Raising a lower bound for paired electrons, a few operators at a time: one C–C π bond and two C–N σ bonds of the molecule C=C(N)N with its C2–N4 bond stretched to 2.85 Å

The molecule C₂H₆N₂ (SMILES C=C(N)N, with its heavy atoms numbered from the left), with its C2–N4 bond stretched from 1.40 to 2.85 Å. Bond lengths in Å: C1–C2 1.33; C2–N3 1.40. We keep 6 electrons in 6 localized RHF/6-31G orbitals, and freeze the other 26. Filled in the mean field: 1 = σ(C2–N3), 2 = σ(C2–N4), 3 = π(C1–C2). Empty: 4 = σ*(C2–N4), 5 = π*(C1–C2), 6 = σ*(C2–N3).

We keep only the states in which every orbital is empty or holds a pair (seniority zero), so that each orbital is a pseudospin. Let b_p remove the pair from orbital p, and n_p = b_p†b_p. Operators on different orbitals commute, b_p b_p = 0 and b_p b_p† = 1 − n_p. Then H = Σ ε_p n_p + Σ_(p<q) [V_pq n_p n_q + K_pq (b_p†b_q + b_q†b_p)], where ε is the energy of a pair, V the repulsion of two pairs and K the exchange integral. It is defined by these rounded values, in millihartree, and any others are zero.
ε1 = −5151, ε2 = −3242, ε3 = −3666, ε4 = −3350, ε5 = −3303, ε6 = −3047
V12 = 1137, V13 = 1393, V14 = 1414, V15 = 1631, V16 = 2429, V23 = 1024, V24 = 1346, V25 = 1106, V26 = 1161, V34 = 1228, V35 = 1559, V36 = 1449, V45 = 1354, V46 = 1456, V56 = 1682
K12 = 13, K13 = 14, K14 = 21, K15 = 21, K16 = 169, K23 = 8, K24 = 185, K25 = 13, K26 = 14, K34 = 10, K35 = 136, K36 = 13, K45 = 17, K46 = 25, K56 = 26

E₀ is the lowest energy of this H for 3 pairs. Leaving out states can only raise the energy, so a lower bound for this H is not one for the whole active space. ⟨H⟩ is linear in the moments, the expectation values of normal-ordered products. As H is real, we can take the state to be real, so that a product and its adjoint have the same moment. Minimizing ⟨H⟩ over all values of the moments that meet a chosen set of necessary conditions is a semidefinite program, and gives a lower bound (the moment or sum-of-squares hierarchy, or bootstrap).

The conditions that we impose are:
- Products of occupations have the moments of some probability distribution over determinants with 3 pairs. Any other moment has the box bounds ±0.5.
- The square O†O has ⟨O†O⟩ ≥ 0 for every real combination O of the operators in a chosen basis, so that their moment matrix ⟨A†B⟩ is positive semidefinite. The basis can hold products of b, b† and n on up to two orbitals. The matrix has a block for each change in the number of pairs: b (with nb), b† (with nb†), b†b (with 1, n and nn), bb and b†b†. A moment enters the program when it first appears in H or in a condition, so a larger basis can bring new unknowns. So we test a candidate on the known part of its matrix, leaving out the operators whose products with it are new moments.

This H is small enough to diagonalize, so we do that first. To make a trial state, we take the main kets of the exact lowest state, and optimize and round their amplitudes. This trial state, which we don't normalize, gives an upper bound. Its kets list the orbitals that hold a pair.
ψ = 50|1 2 3⟩ − 21|1 3 4⟩ − 9|1 2 5⟩ + 4|1 4 5⟩ − 4|2 3 6⟩ + 2|3 4 6⟩
Its energy is U ≈ −8619.181, and its correlation energy, counted from its first ket, is 114. The orbitals hold 1.99, 1.70, 1.94, 0.30, 0.06 and 0.01 electrons. By the gap we mean U minus the lower bound, and by a gain or loss a rise or fall of the lower bound. We also use E₀ to judge our progress and decide when to stop.

We start with these operators in the basis:
Block b: b1, b2, b3, b4, b5, b6
The bound is then −8639.48.

At each step we look for single operators or small groups that would rule out the current minimizer, and shortlist them, mainly by cheap estimates that use ψ. We try each candidate by solving again, and keep the one that raises the bound most per operator. Those that we show or work through are picked afterwards: the winner, and a sample that favours large gains and violations. Choices are made before rounding, and ties or very near ties are broken arbitrarily. Gains, losses and computed bounds follow from the rounded gaps, so a very small gain or loss shows as zero. Moments, matrix entries, weights and other diagnostics are each rounded from unrounded values, so they can disagree in the last digits, or show as zero when small. Numbers are computed in floating point unless they are called proved. Proved bounds are rounded outwards, and the windows between them come from the printed numbers, as do percentages. By the minimizer we mean the optimal moments, taken near their analytic centre if they aren't unique.

The dual solution is a certificate: it writes ⟨H⟩ as the bound plus nonnegative terms, such as weighted squares. A term's slack is its value in ψ, so the slacks add up to the gap and show where the bound, or ψ, falls short. In a tight certificate, an operator's square can therefore have a large weight only if the operator nearly annihilates ψ. A certificate's split into squares isn't unique, so squares that we quote in different places can come from different splits.

Step 1. The gap is 20.30. We try 20 candidates, and show 8.
Terms with most slack, taking at most one from each block: the square of b6 + 0.85 b5 + 0.61 b4 + 0.46 b2 + … with weight 61 has 9; 13(0.5 + ⟨b1†b3⟩) has 6.
(a) The minimizer has ⟨b1†b2⟩ = −0.5 (0.00 in ψ; coefficient 26 in ⟨H⟩, counting every term with this moment), ⟨b1†b3⟩ = −0.5 (0.00 in ψ; coefficient 28 in ⟨H⟩), ⟨b2†b3⟩ = −0.42 (0.00 in ψ; coefficient 16 in ⟨H⟩), ⟨n1⟩ = 1, ⟨n2⟩ = 0.87 and ⟨n3⟩ = 0.96. For O = b1† + 0.9 b2† + 0.9 b3†,
⟨O†O⟩ = [1 − ⟨n1⟩] + 0.81[1 − ⟨n2⟩] + 0.81[1 − ⟨n3⟩] + 1.8⟨b1†b2⟩ + 1.8⟨b1†b3⟩ + 1.62⟨b2†b3⟩ = 0.00 + 0.11 + 0.03 − 0.90 − 0.90 − 0.68 = −2.34, against 0.15 in ψ.
Adding b1†, b2† and b3† gains 14.65.
(b) The minimizer has ⟨n1n3⟩ = 0.96. For O = n1b3† + n3b1†,
⟨O†O⟩ = [⟨n1⟩ − ⟨n1n3⟩] + [⟨n3⟩ − ⟨n1n3⟩] + 2⟨b1†b3⟩ = 0.04 + 0.00 − 1.00 = −0.96, against 0.04 in ψ.
Adding n1b3† and n3b1† gains 8.50.
(c) For O = b3 − 0.9 n1b3 + 0.4 b1,
⟨O†O⟩ = ⟨n3⟩ + 0.81⟨n1n3⟩ + 0.16⟨n1⟩ − 1.8⟨n1n3⟩ + 0.8⟨b1†b3⟩ = 0.96 + 0.78 + 0.16 − 1.73 − 0.40 = −0.23, against 0.18 in ψ.
Adding n1b3 would bring in 4 new moments. It gains 8.35.
Gains from other candidates: n1, b1†b3 and n1n3 → 8.50; n2b3 → 0.87; n3b2 → 1.44; n3b4 → 1.30; b3† and n3b1† → 8.50.
We keep n1b3. To see why n1b3 and b3 go together, note that n1b3|1 2 3⟩ = b3|1 2 3⟩. So this ket of ψ is annihilated by n1b3 − b3. Its square averages to 0.007 in ψ, against 1.0 for n1b3 alone. The new certificate has n1b3 in the square of b3 − n1b3 + …, with weight 383.

In tables, O combines the new operators, and perhaps some already in the basis, so that its square has a negative average at the minimizer.

Step 2. The gap is 11.95. We try 21 candidates, and show 6.
Terms with most slack: 7.6(0.5 + ⟨b1†b2⟩) has 3.8; the square of b3 − 0.87 n1b3 + 0.61 b5 + 0.53 b6 + … with weight 344 has 3.5.
The minimizer has ⟨b1†b2⟩ = −0.5 (0.00 in ψ; coefficient 26 in ⟨H⟩), ⟨n1⟩ = 1.00, ⟨n2⟩ = 0.87 and ⟨n1n2⟩ = 0.87. For O = b2 − 0.9 n1b2 + 0.4 b1,
⟨O†O⟩ = ⟨n2⟩ + 0.81⟨n1n2⟩ + 0.16⟨n1⟩ − 1.8⟨n1n2⟩ + 0.8⟨b1†b2⟩ = 0.87 + 0.70 + 0.16 − 1.57 − 0.40 = −0.24, against 0.17 in ψ.
Adding n1b2 would bring in the new moments ⟨n1b2†b4⟩, ⟨n1b2†b5⟩ and ⟨n1b2†b6⟩, and constrain ⟨n1b2†b3⟩, whose box-bound term has slack 2.7. It gains 3.60.
Other candidates:
add | O | ⟨O†O⟩ | in ψ | gain
b2†b1, b3†b1 | b3†b1 + 0.9 b2†b1 | −0.76 | 0.15 | 2.31
n3b2 | b2 − 0.9 n3b2 + 0.5 n1b3 | −0.21 | 0.28 | 1.63
b1†, n1b2† | b1† + 0.9 n1b2† | −0.80 | 0.13 | 3.74
b2†, n2b1† | n2b1† + 0.9 b2† | −0.80 | 0.13 | 3.74
n1b2†, n2b1† | n2b1† + 0.9 n1b2† | −0.80 | 0.13 | 3.74
We keep n1b2. Note that n1b2|1 2 3⟩ = b2|1 2 3⟩. So this ket of ψ is annihilated by n1b2 − b2. Its square averages to 0.0052 in ψ, against 0.84 for n1b2 alone. The new certificate has n1b2 in the square of b2 − n1b2 + 0.03 b1 + …, with weight 114.

Step 3. The gap is 8.35. We try 23 candidates, and show 8.
(a) The minimizer has ⟨n1b2†b3⟩ = −0.5 (0.00 in ψ; coefficient 0 in ⟨H⟩), ⟨n2⟩ = 0.86, ⟨n1n3⟩ = 0.96 and ⟨n2n3⟩ = 0.82. For O = b2 − 0.9 n3b2 + 0.5 n1b3,
⟨O†O⟩ = ⟨n2⟩ + 0.81⟨n2n3⟩ + 0.25⟨n1n3⟩ − 1.8⟨n2n3⟩ + ⟨n1b2†b3⟩ = 0.86 + 0.66 + 0.24 − 1.48 − 0.50 = −0.22, against 0.28 in ψ.
Adding n3b2 would bring in 4 new moments. It gains 1.67.
(b) The minimizer has ⟨n1⟩ = 1.00 and ⟨n3⟩ = 0.96. For O = n1b3† + 0.9 n3b2†,
⟨O†O⟩ = [⟨n1⟩ − ⟨n1n3⟩] + 0.81[⟨n3⟩ − ⟨n2n3⟩] + 1.8⟨n1b2†b3⟩ = 0.04 + 0.11 − 0.90 = −0.75, against 0.15 in ψ.
Adding n1b3† and n3b2† gains 2.29.
Gains from other candidates: n1, b3†b2 and n1n2 → 2.29; b2†b1 and b3†b1 → 2.29; n3b4 → 1.51; n1b2† and n1b3† → 2.29; n1b2† and n2b3† → 2.29; n2b3† and n3b2† → 2.28.
We keep n3b2.

If a square averages to −v at the minimizer, forcing it up to zero should raise the bound by about kv²/2, where k is its stiffness. A new operator often gains more than that, since it allows other squares too. One extra solve gives the stiffness of every square: 1/k = gᵀ(∇²Φ)⁻¹g, where g is the gradient of that average with respect to the independent moments, and Φ = −μ Σ log det is the interior-point solver's barrier, summed over the blocks and scalar inequalities, at the central path's point with μ = gap/200. These estimates can be a poor guide, so we leave them out at steps where box bounds account for much of the gap, and out of a step's table, or its set of worked examples, if that has an estimate far above the gap.

Step 4. The gap is 6.68. We try 23 candidates, and show 7.
Terms with most slack: the square of b3 − 0.85 n1b3 + 0.76 b5 + 0.75 b6 + … with weight 249 has 3.2.
(a) The minimizer has ⟨n1b2†b3⟩ = −0.20 (0.00 in ψ; coefficient 0 in ⟨H⟩), ⟨n2⟩ = 0.86, ⟨n1n3⟩ = 0.96, ⟨n2n3⟩ = 0.813 and ⟨n1n2n3⟩ = 0.81. For O = b2 − 0.9 n3b2 + 0.8 n1b3 − 0.7 n2b3,
⟨O†O⟩ = ⟨n2⟩ + 1.3⟨n2n3⟩ + 0.64⟨n1n3⟩ − 1.8⟨n2n3⟩ + 1.6⟨n1b2†b3⟩ − 1.12⟨n1n2n3⟩ = 0.860 + 1.057 + 0.614 − 1.463 − 0.320 − 0.907 = −0.159, against 0.14 in ψ.
Adding n2b3 would bring in 4 new moments, and give the enlarged matrix the lowest eigenvalue −0.080, whose eigenvector's square has stiffness 1000, which suggests a gain of 3.2. It gains 0.63.
(b) The minimizer has ⟨n1n6⟩ = 0.0077 (0.000 in ψ), ⟨b1†b6⟩ = −0.092 (−0.079 in ψ; coefficient 338 in ⟨H⟩), ⟨n1⟩ = 1.00 and ⟨n6⟩ = 0.0086. For O = b6 − 0.6 n1b6 + 0.1 b1,
⟨O†O⟩ = ⟨n6⟩ + 0.36⟨n1n6⟩ + 0.01⟨n1⟩ − 1.2⟨n1n6⟩ + 0.2⟨b1†b6⟩ = 0.0086 + 0.0028 + 0.0100 − 0.0092 − 0.0184 = −0.0062, against 0.00065 in ψ.
Adding n1b6 would bring in the new moments ⟨n1b4†b6⟩, ⟨n1b5†b6⟩ and ⟨n1n3b2†b6⟩, and give eigenvalue −0.0047 and stiffness 180000, so we expect 2.0. It gains 1.35.
Gains from other candidates: b2†b1, b3†b1 and b4†b1 → 1.04; n2b6 → 0.13; n1b2†, n1b3† and n1b4† → 1.04; n1b2† and n2b3† → 0.62; b2†b3† and b3†b5† → 0.99.
We keep n1b6. The new certificate has n1b6 in the square of n1b6 − 0.53 b6 − 0.04 b1 + …, with weight 3868.

Step 5. The gap is 5.33. We try 20 candidates, and show 10.
The off-diagonal moments that lower the minimizer's energy most, relative to ψ, are ⟨b3†b5⟩ = −0.185 (−0.175 in ψ; coefficient 272 in ⟨H⟩), ⟨b2†b3⟩ = −0.17 (0.00 in ψ; coefficient 16 in ⟨H⟩), ⟨b1†b3⟩ = −0.08 (0.00 in ψ; coefficient 28 in ⟨H⟩) and ⟨b1†b2⟩ = −0.07 (0.00 in ψ; coefficient 26 in ⟨H⟩).
add | lowest eigenvector of the enlarged matrix | eigenvalue −v | eigenvector's square in ψ | k | kv²/2 | gain
b2†b1, b3†b1, b4†b1 | 0.7 b2†b1 + 0.7 b3†b1 + 0.2 b4†b1 | −0.13 | 0.021 | 480 | 4.1 | 0.83
n1b4 | 0.8 b4 − 0.5 n1b4 + 0.2 b2 − 0.1 n1b2 + … | −0.00027 | 0.00062 | 240000 | 0.01 | 0.02
n2b3 | 0.6 n3b2 + 0.5 n2b3 − 0.4 b2 − 0.3 n1b2 + … | −0.062 | 0.054 | 690 | 1.3 | 0.48
n3b1 | 0.5 b3 + 0.5 b1 − 0.5 n3b1 − 0.4 n1b3 + … | −0.036 | 0.013 | 1800 | 1.2 | 0.91
n6b2 | 0.6 b2 − 0.6 n1b2 − 0.5 n6b2 − 0.4 b6 + … | −0.0013 | 0.0011 | 390000 | 0.33 | 0.33
n6b3 | 0.6 n1b3 − 0.6 b3 + 0.4 n6b3 + 0.4 b6 + … | −0.0017 | 0.0013 | 1000000 | 1.4 | 1.04
b1†, n1b2†, n1b3† | 0.7 n1b3† + 0.5 b1† + 0.5 n1b2† | −0.15 | 0.055 | 910 | 10 | 2.28
b1†, n1b3†, n1b5† | 0.7 n1b3† + 0.7 b1† + 0.1 n1b5† | −0.075 | 0.0032 | 2000 | 5.6 | 1.22
b3†, n3b1† | 0.8 n3b1† + 0.6 b3† | −0.058 | 0.017 | 1900 | 3.2 | 0.91
b2†b3†, b3†b5† | 0.7 b2†b3† − 0.7 b3†b5† | −0.033 | 0.0026 | 5300 | 2.9 | 0.80
We keep n6b3.

Step 6. The gap is 4.29. We try 23 candidates, and show 7.
add | eigenvector | −v | in ψ | k | kv²/2 | gain
b2†b1, b3†b1 | 0.8 b3†b1 + 0.6 b2†b1 | −0.10 | 0.075 | 900 | 4.5 | 0.61
n2b3 | 0.6 n3b2 + 0.5 n2b3 − 0.4 b2 − 0.3 n1b2 + … | −0.073 | 0.057 | 1600 | 4.3 | 0.61
n2b5 | 0.7 b5 − 0.5 n2b5 + 0.4 n3b2 − 0.3 b2 + … | −0.013 | 0.0081 | 37000 | 3.1 | 0.84
n5b2 | 0.6 n3b2 + 0.5 n5b2 + 0.5 b5 − 0.4 b2 + … | −0.011 | 0.0073 | 47000 | 2.8 | 0.93
n6b2 | 0.6 n1b2 + 0.5 n6b2 + 0.5 b6 − 0.3 b2 + … | −0.0020 | 0.0073 | 160000 | 0.32 | 0.54
b1†, n1b2†, n1b4† | 0.7 b1† + 0.7 n1b2† + 0.3 n1b4† | −0.072 | 0.0036 | 1700 | 4.4 | 0.70
b2†b3†, b3†b5† | 0.7 b2†b3† − 0.7 b3†b5† | −0.036 | 0.0026 | 7500 | 4.9 | 0.96
We keep n5b2. The new certificate has n5b2 in the square of b2 − n3b2 − n5b2 − 0.06 b5 + …, with weight 237.

Step 7. The gap is 3.36. We try 26 candidates, and show 10.
(a) The minimizer has ⟨n3b1†b2⟩ = −0.111 (0.00 in ψ; coefficient 0 in ⟨H⟩), ⟨n1⟩ = 0.99, ⟨n3⟩ = 0.96, ⟨n4⟩ = 0.14, ⟨n2n3⟩ = 0.82, ⟨b1†b4⟩ = −0.01 and ⟨n3b2†b4⟩ = −0.33. For O = b1† + 0.9 n3b2† + 0.3 b4†,
⟨O†O⟩ = [1 − ⟨n1⟩] + 0.81[⟨n3⟩ − ⟨n2n3⟩] + 0.09[1 − ⟨n4⟩] + 1.8⟨n3b1†b2⟩ + 0.6⟨b1†b4⟩ + 0.54⟨n3b2†b4⟩ = 0.010 + 0.113 + 0.077 − 0.200 − 0.006 − 0.178 = −0.184, against 0.014 in ψ.
Adding b1†, b4† and n3b2† would give eigenvalue −0.10 and stiffness 23, so we expect 0.12. They gain 0.08.
(b) The minimizer has ⟨b2†b6⟩ = 0.0040 (0.000 in ψ; coefficient 28 in ⟨H⟩), ⟨n1n2⟩ = 0.8501 (0.844 in ψ), ⟨n1b2†b6⟩ = −0.0019 (0.0000 in ψ; coefficient 0 in ⟨H⟩), ⟨n2⟩ = 0.8562, ⟨n6⟩ = 0.0061, ⟨n2n6⟩ = 0.0060 and ⟨n1n2n6⟩ = 0. For O = b2 − n1b2 − 0.8 b6 − 0.8 n6b2,
⟨O†O⟩ = ⟨n2⟩ + ⟨n1n2⟩ + 0.64⟨n6⟩ + 0.64⟨n2n6⟩ − 2⟨n1n2⟩ − 1.6⟨b2†b6⟩ − 1.6⟨n2n6⟩ + 1.6⟨n1b2†b6⟩ + 1.6⟨n1n2n6⟩ = 1.7140 (diagonal) − 1.7192 (cross terms) = −0.0052, against 0.0044 in ψ.
Adding n6b2 would bring in the new moments ⟨n6b1†b2⟩, ⟨n6b2†b4⟩ and ⟨n6b2†b5⟩, and give eigenvalue −0.0019 and stiffness 540000, so we expect 1.0. It gains 0.51.
Gains from other candidates: n1, b1†b2 and b2†b4 → 0.27; n2b6 → 0.35; n3b6 → 0.09; n5b1 → 0.02; b1†, b2† and b4† → 0.62; b1†, b4† and n1b2† → 0.60; b1†, n1b2† and n1b4† → 0.61; b1†b2† and b1†b6† → 0.47.
We keep n6b2.

Step 8. The gap is 2.849. We try 23 candidates, and show 8.
(a) The minimizer has ⟨n3b2†b4⟩ = −0.332 (−0.346 in ψ; coefficient 0 in ⟨H⟩), ⟨n4⟩ = 0.1458 (0.151 in ψ), ⟨n2⟩ = 0.854, ⟨n2n3⟩ = 0.818, ⟨n3n4⟩ = 0.1456 and ⟨b2†b4⟩ = −0.351. For O = b4 − 0.7 n3b4 + 0.4 b2 − 0.3 n3b2,
⟨O†O⟩ = ⟨n4⟩ + 0.49⟨n3n4⟩ + 0.16⟨n2⟩ + 0.09⟨n2n3⟩ − 1.4⟨n3n4⟩ + 0.8⟨b2†b4⟩ − 0.74⟨n3b2†b4⟩ − 0.24⟨n2n3⟩ = 0.4274 (diagonal) − 0.4353 (cross terms) = −0.0079, against 0.00062 in ψ.
Adding n3b4 would bring in 7 new moments, and give eigenvalue −0.0046 and stiffness 23000, so we expect 0.24. It gains 0.278.
(b) The minimizer has ⟨n6b1†b3⟩ = −0.0054 (0.000 in ψ; coefficient 0 in ⟨H⟩), ⟨n1n6⟩ = 0.0000 and ⟨n3n6⟩ = 0.006. For O = n6b1 + 0.6 n6b3,
⟨O†O⟩ = ⟨n1n6⟩ + 0.36⟨n3n6⟩ + 1.2⟨n6b1†b3⟩ = 0.0000 + 0.0022 − 0.0065 = −0.0043, against 0.0024 in ψ.
Adding n6b1 would bring in 4 new moments, and give eigenvalue −0.0042 and stiffness 3300, so we expect 0.029. It gains 0.044.
Gains from other candidates: n5b1 → 0.021; n6b4 → 0.013; n5b2† and n5b4† → 0.217; b2b5 and b4b5 → 0.217; b1†b3† and b2†b3† → 0.024; b2†b3† and b3†b4† → 0.220.
We keep n3b4. The new certificate has n3b4 in the square of n1b3 − b3 + 0.99 n6b3 − 0.29 n3b4 + …, with weight 468.

Step 9. The gap is 2.571. We try 24 candidates, and show 8.
Off the diagonal, the energy is lowered most by ⟨b3†b5⟩ = −0.183 (−0.175 in ψ; coefficient 272 in ⟨H⟩), ⟨b1†b4⟩ = −0.034 (0.000 in ψ; coefficient 42 in ⟨H⟩), ⟨b1†b5⟩ = −0.021 (0.000 in ψ; coefficient 42 in ⟨H⟩) and ⟨b1†b3⟩ = −0.016 (0.000 in ψ; coefficient 28 in ⟨H⟩).
add | eigenvector | −v | in ψ | k | kv²/2 | gain
b1†b5, b2†b5 | 0.7 b1†b5 + 0.7 b2†b5 | −0.049 | 0.0025 | 11 | 0.013 | 0.016
n1b4 | 0.7 b4 − 0.5 n1b4 + 0.3 n3b4 + 0.2 b2 + … | −0.0013 | 0.0011 | 42000 | 0.035 | 0.048
n2b5 | 0.6 n3b2 + 0.6 n5b2 − 0.4 b2 − 0.3 n2b5 + … | −0.00038 | 0.00044 | 170000 | 0.012 | 0.036
n3b1 | 0.6 b2 + 0.5 b4 + 0.4 b1 − 0.4 n3b1 + … | −0.023 | 0.0070 | 94 | 0.025 | 0.057
n5b1 | 0.6 n5b1 + 0.5 n5b2 + 0.4 b2 − 0.4 n1b2 + … | −0.036 | 0.021 | 8.2 | 0.005 | 0.012
n6b1 | 0.9 n6b1 + 0.3 n6b3 + 0.2 n6b2 + 0.1 b3 + … | −0.0049 | 0.0018 | 3100 | 0.037 | 0.050
b1b6, b3b6 | 0.8 b1b6 + 0.5 b3b6 | −0.0037 | 0.0019 | 5800 | 0.040 | 0.043
b1†b2†, b1†b4†, b1†b6† | 0.7 b1†b6† − 0.6 b1†b2† − 0.4 b1†b4† | −0.0020 | 0.00005 | 140000 | 0.28 | 0.508
We keep b1†b2†, b1†b4† and b1†b6†. The new certificate has b1†b4† in the square of b1†b6† − 0.26 b1†b4† − 0.22 b1†b2†, with weight 599, and its cross terms with b1†b4† supply 67 of the coefficient 370 of ⟨b2†b4⟩ in ⟨H⟩.

Step 10. The gap is 2.063. We try 27 candidates, and show 9.
Terms with most slack: the square of b5 + 0.6 b3 − 0.4 n1b3 − 0.38 n6b3 + … with weight 512 has 1.0.
add | eigenvector | −v | in ψ | k | kv²/2 | gain
n3b1 | 0.4 n3b1 − 0.4 b1 + 0.4 b2 − 0.4 b4 + … | −0.024 | 0.0091 | 42 | 0.012 | 0.209
n5b1 | 0.6 n5b1 − 0.5 n5b2 − 0.4 b2 + 0.4 n1b2 + … | −0.036 | 0.020 | 7.2 | 0.005 | 0.010
n5b3 | 0.9 n5b3 − 0.3 n6b2 + 0.2 n1b2 − 0.2 n3b2 + … | −0.0067 | 0.0043 | 1100 | 0.025 | 0.104
n5b6 | 0.7 n5b6 − 0.4 n1b2 + 0.4 b2 − 0.2 n6b3 + … | −0.0031 | 0.0013 | 1900 | 0.009 | 0.011
n6b1 | 0.9 n6b1 + 0.3 n6b3 + 0.2 n6b2 + 0.2 b3 + … | −0.0060 | 0.0020 | 2600 | 0.047 | 0.055
n1b3†, n3b1†, n6b3† | 0.8 n3b1† + 0.6 n6b3† + 0.4 n1b3† | −0.0092 | 0.0078 | 1700 | 0.072 | 0.069
b1b6, b3b6 | 0.8 b1b6 + 0.6 b3b6 | −0.0045 | 0.0020 | 4800 | 0.049 | 0.042
b1†b3† | 0.7 b1†b3† − 0.7 b1†b2† − 0.2 b1†b6† + … | −0.0046 | 0.00052 | 3900 | 0.041 | 0.130
b3†b6† | 0.9 b1†b6† + 0.3 b3†b6† | −0.0050 | 0.0036 | 5900 | 0.074 | 0.148
We keep n3b1.

Steps 11 and 12, showing only what we keep:
step | gap | add | O | ⟨O†O⟩ | in ψ | gain
11 | 1.854 | b1†b5† | b1†b6† − 0.3 b1†b5† | −0.00056 | 0.00059 | 0.125
12 | 1.729 | n1b5 | n1b5 + 0.9 b4 + 0.4 b2 + 0.2 n1b3 | −0.0075 | 0.00075 | 0.198

With 14 operators added, the bound is −8620.712 and the gap is 1.531. We stop here, because little is left to gain in this way.

Gains from completing one block: b†b → 0.376; b → 0.187; b† → 0.376; bb → 0.083; b†b† → 0.188.
Putting every allowed operator into the basis would leave a gap of 1.155.

To see which of the first 11 choices still matter, we take each out of the final basis in turn:
operators | gain when added | loss if removed now
n1b3 | 8.35 | 1.57
n1b2 | 3.60 | 1.47
n3b2 | 1.67 | 1.388
n1b6 | 1.35 | 3.03
n6b3 | 1.04 | 0.266
n5b2 | 0.93 | 0.968
n6b2 | 0.51 | 0.043
n3b4 | 0.278 | 0.204
b1†b2†, b1†b4†, b1†b6† | 0.508 | 0.962
n3b1 | 0.209 | 0.312
b1†b5† | 0.125 | 0.281

For a proof in whole numbers, we take the conditions that we chose, and leave out operators or split blocks wherever that loses little. We then search for whole numbers near their sum-of-squares certificate for 10⟨H⟩, by lattice reduction and simulated annealing. Each Gram matrix Z below is given by its lower triangle. It is positive semidefinite, since in Gaussian elimination every pivot is positive, and so Σ Z_AB ⟨A†B⟩ ≥ 0.

n1b6: 37591
b6: −21754 21513
n1b5: −1031 1270 11678
b5: −1667 1688 −5759 6976
b2: −1325 1527 181 −53 6144
b4: −1974 2224 262 −92 1541 4878
n3b2: 0 0 0 0 −3360 −281 2210
n5b2: 0 0 109 45 −3217 0 1919 1910
n1b3: −748 463 2109 −1127 16 0 31 0 1860
n3b4: 0 0 0 0 −413 −1076 694 0 93 1767
b3: 285 130 −982 1360 80 100 −64 0 −1675 −107 1751
n6b3: −1798 1358 0 0 3 0 60 0 1383 118 −1385 1362
n1b2: 506 −568 −26 28 −2326 309 1324 1304 0 0 −16 −13 1133
n6b2: −83 −4 0 0 −2414 0 1326 1318 13 0 −34 31 1091 1106
b1: −1685 1690 37 210 130 210 0 0 −90 0 140 0 −40 0 143
n3b1: −25 0 1 0 −3 −6 3 0 114 6 −114 105 0 0 −9 9
Pivots: 37591, 8924, 11599, 3884, 6028, 4319, 283, 60, 1453, 5.2, 0.04, 4.0, 0.11, 2.0, 0.10, 0.006

b1†b6†: 10735
b1†b4†: −1974 383
b1†b2†: −1387 309 341
b1†b5†: −1428 262 183 190
Pivots: 10735, 20, 16, 0.03

Subtract the averages of all these from 10⟨H⟩. For example, these coefficients of 10⟨H⟩ split as follows:
⟨b1†b2⟩: 260 = 260 (b)
⟨b1†b3⟩: 280 = 280 (b)
⟨b1†b4⟩: 420 = 420 (b)
⟨b1†b5⟩: 420 = 420 (b)
⟨b1†b6⟩: 3380 = 3380 (b)
⟨b2†b3⟩: 160 = 160 (b)
⟨b2†b4⟩: 3700 = 3082 (b) + 618 (b†b†)
⟨b2†b5⟩: 260 = −106 (b) + 366 (b†b†)
⟨b3†b5⟩: 2720 = 2720 (b)
The part of the remainder that has only occupations is −11649 − 40004⟨n1⟩ − 38223⟨n2⟩ − 38411⟨n3⟩ − 37995⟨n4⟩ − 39816⟨n5⟩ − 41248⟨n6⟩ + 14548⟨n1n2⟩ + 15429⟨n1n3⟩ + 13757⟨n1n4⟩ + 15960⟨n1n5⟩ + 19472⟨n1n6⟩ + 14750⟨n2n3⟩ + 13460⟨n2n4⟩ + 15584⟨n2n5⟩ + 15332⟨n2n6⟩ + 12665⟨n3n4⟩ + 15590⟨n3n5⟩ + 15898⟨n3n6⟩ + 13540⟨n4n5⟩ + 14560⟨n4n6⟩ + 16820⟨n5n6⟩ − 2648⟨n1n2n3⟩ − 2608⟨n1n2n5⟩ − 2182⟨n1n2n6⟩ − 2766⟨n1n3n6⟩ − 3838⟨n2n3n5⟩ − 2652⟨n2n3n6⟩ − 2636⟨n2n5n6⟩.
Its lowest values on determinants are −86208 on n1n2n3, −86208 on n1n2n5, −86208 on n1n3n4, −86207 on n1n4n5, −86203 on n2n3n6 and −86180 on n3n4n6.
Every other moment cancels.
So E₀ ≥ −86208/10. The computed bound was −8620.712, so this shorter proof gives up 0.088.

With the trial state, we have proved −8620.800 ≤ E₀ ≤ −8619.180, a window of 1.620, or 1.4% of ψ's correlation energy. Our earlier diagonalization gave E₀ ≈ −8620.336, so the lower bound is off by 0.464 and the upper by 1.156.